An electron in a layer with a Coulomb-like wall potential and an electric field: Temple and Lehmann bounds

In effective atomic units, H = −½ d²/dz² − 0.5/z + 5z acts in the 1D continuum region 0 < z < 2, with ψ = 0 on both walls. The electric force is 5, towards the left wall. Enclose E, the second level.

Bounds, including intermediate ones, are rounded outwards (lower ones down, upper ones up). Gaps and percentages come from the printed numbers.

If E < ρ ≤ E₃, the third level, then (H − E)(H − ρ) ≥ 0. That gives Temple's E ≥ ⟨H⟩ − variance/(ρ − ⟨H⟩) whenever ⟨H⟩ < ρ. The term 5z is at least 0. Removing the wall at z = 2 lowers every level, to the Coulomb level n = 3, so E₃ ≥ −0.5²/(2·3²) ≥ −0.01389. A share 0.11 of the kinetic energy holds −0.5/z above its level n = 1, −0.125/0.11. The other 0.89 sees the empty cavity, whose third level exceeds 11.1, so E₃ ≥ 0.89·11.1 − 0.125/0.11 ≥ 8.742. The tangent 0.5/z ≤ (3/32)/z² + 2/3 turns the empty cavity's Bessel order 1/2 into 1/4. That function's third positive zero exceeds 9.042, so E₃ ≥ 9.042²/8 − 2/3 ≥ 9.553. For a higher floor, a polynomial with two nodes whose local energy Hψ/ψ is proved to exceed 15.4 shows that E₃ does too. Take ρ = 15.4.

Put z = 2x and write ψ = f(x). On 0 < x < 1,
  Hf = [−x f″ − (2 − 80x²)f]/(8x).
The measure is dx, and f needs f(0) = 0 and f(1) = 0. The first four basis functions are
  f₁ = x − x²,  Hf₁ = (1/4)x + 10x² − 10x³
  f₂ = x² − x³,  Hf₂ = −1/4 + ½x + (1/4)x² + 10x³ − 10x⁴
  f₃ = x³ − x⁴,  Hf₃ = −(3/4)x + (5/4)x² + (1/4)x³ + 10x⁴ − 10x⁵
  f₄ = x⁴ − x⁵,  Hf₄ = −(3/2)x² + (9/4)x³ + (1/4)x⁴ + 10x⁵ − 10x⁶
i, j | ⟨fᵢ, fⱼ⟩ | ⟨fᵢ, Hfⱼ⟩ | ⟨Hfᵢ, Hfⱼ⟩
1, 1 | 1/30 | 3/16 | 137/112
1, 2 | 1/60 | 181/1680 | 1115/1344
2, 2 | 1/105 | 121/1680 | 3293/5040
1, 3 | 1/105 | 19/280 | 11807/20160
2, 3 | 1/168 | 251/5040 | 5107/10080
3, 3 | 1/252 | 373/10080 | 47689/110880
1, 4 | 1/168 | 23/504 | 311/720
2, 4 | 1/252 | 361/10080 | 12791/31680
3, 4 | 1/360 | 13/462 | 18133/49280
4, 4 | 1/495 | 2483/110880 | 962821/2882880

The 2×2 secular equation 56ε² − 840ε + 2677 = 0 has roots 4.5938 and 10.407 (rounded up), so E ≤ 10.407. Lehmann's vector, which maximizes the Temple bound, is near
  f = 2f₁ − 5f₂ = 2x − 7x² + 5x³,
  Hf = 5/4 − 2x + (75/4)x² − 70x³ + 50x⁴,
with ⟨H⟩ = 665/64 ≈ 10.391 and variance 13.70. Subtracting 13.70/5.009 ≈ 2.735 gives E ≥ 7.65.
The 3×3 secular equation 24ε³ − 759ε² + 6949ε − 18102 = 0 has roots 4.5091, 9.4905 and 17.626 (rounded up), so E ≤ 9.4905. Lehmann's vector is near
  f = f₁ − 3f₂ + f₃ = x − 4x² + 4x³ − x⁴,
  Hf = 3/4 − 2x + (21/2)x² − (159/4)x³ + 40x⁴ − 10x⁵,
with ⟨H⟩ = 637/64 ≈ 9.95 and variance 9.207. Subtracting 9.207/5.45 ≈ 1.69 gives E ≥ 8.26.
The 4×4 secular equation ε⁴ − 60.000000ε³ + 1172.8636ε² − 8765.2670ε + 20745.770 ≈ 0 has roots 4.4968, 9.4585, 16.522 and 29.524 (rounded up), so E ≤ 9.4585. Lehmann's vector is near
  f = 3f₁ − 27f₃ + 20f₄ = 3x − 3x² − 27x³ + 47x⁴ − 20x⁵,
  Hf = 21x − (135/4)x² + (33/4)x³ − 265x⁴ + 470x⁵ − 200x⁶,
with ⟨H⟩ = 190109/19112 ≈ 9.947 and variance 3.746. Subtracting 3.746/5.453 ≈ 0.687 gives E ≥ 9.260.

More polynomials close the gap, which is given relative to Δ = E₃ − E ≈ 6.07:
functions | Ritz upper | Temple with Ritz's vector | Lehmann lower | gap/Δ | seconds
2 | 10.5 | 7.5 | 7.7 | 0.46 | 0.002
3 | 9.5 | 7.8 | 8.4 | 0.18 | 0.003
4 | 9.46 | 8.23 | 9.28 | 0.030 | 0.003
5 | 9.3494 | 9.2615 | 9.3412 | 0.0014 | 0.005
7 | 9.34407 | 9.33576 | 9.34368 | 6.4e-5 | 0.008
9 | 9.343873 | 9.343811 | 9.343856 | 2.8e-6 | 0.01
12 | 9.3438722154 | 9.3438721938 | 9.3438722098 | 9.2e-10 | 0.02

The lower bound that each floor gives, with four functions:
floor | ρ | Lehmann
free atom | −0.01389 | no bound
shared kinetic energy | 8.742 | no bound
inverse-square tangent | 9.553 | 4.506
local energy | 15.4 | 9.281
At ρ = 15.4, raising the lower bound from 9.28 to 9.3438722098 closes 35% of the 4-function gap.

Local-energy bounds on the same level with ∂ψ/∂z = −σψ at z = 2:
σ | lower | upper
0 | 8.4085 | 8.4086
0.5 | 8.5701 | 8.5702
5 | 9.0591 | 9.0592
∞ (ψ = 0) | 9.3438 | 9.3439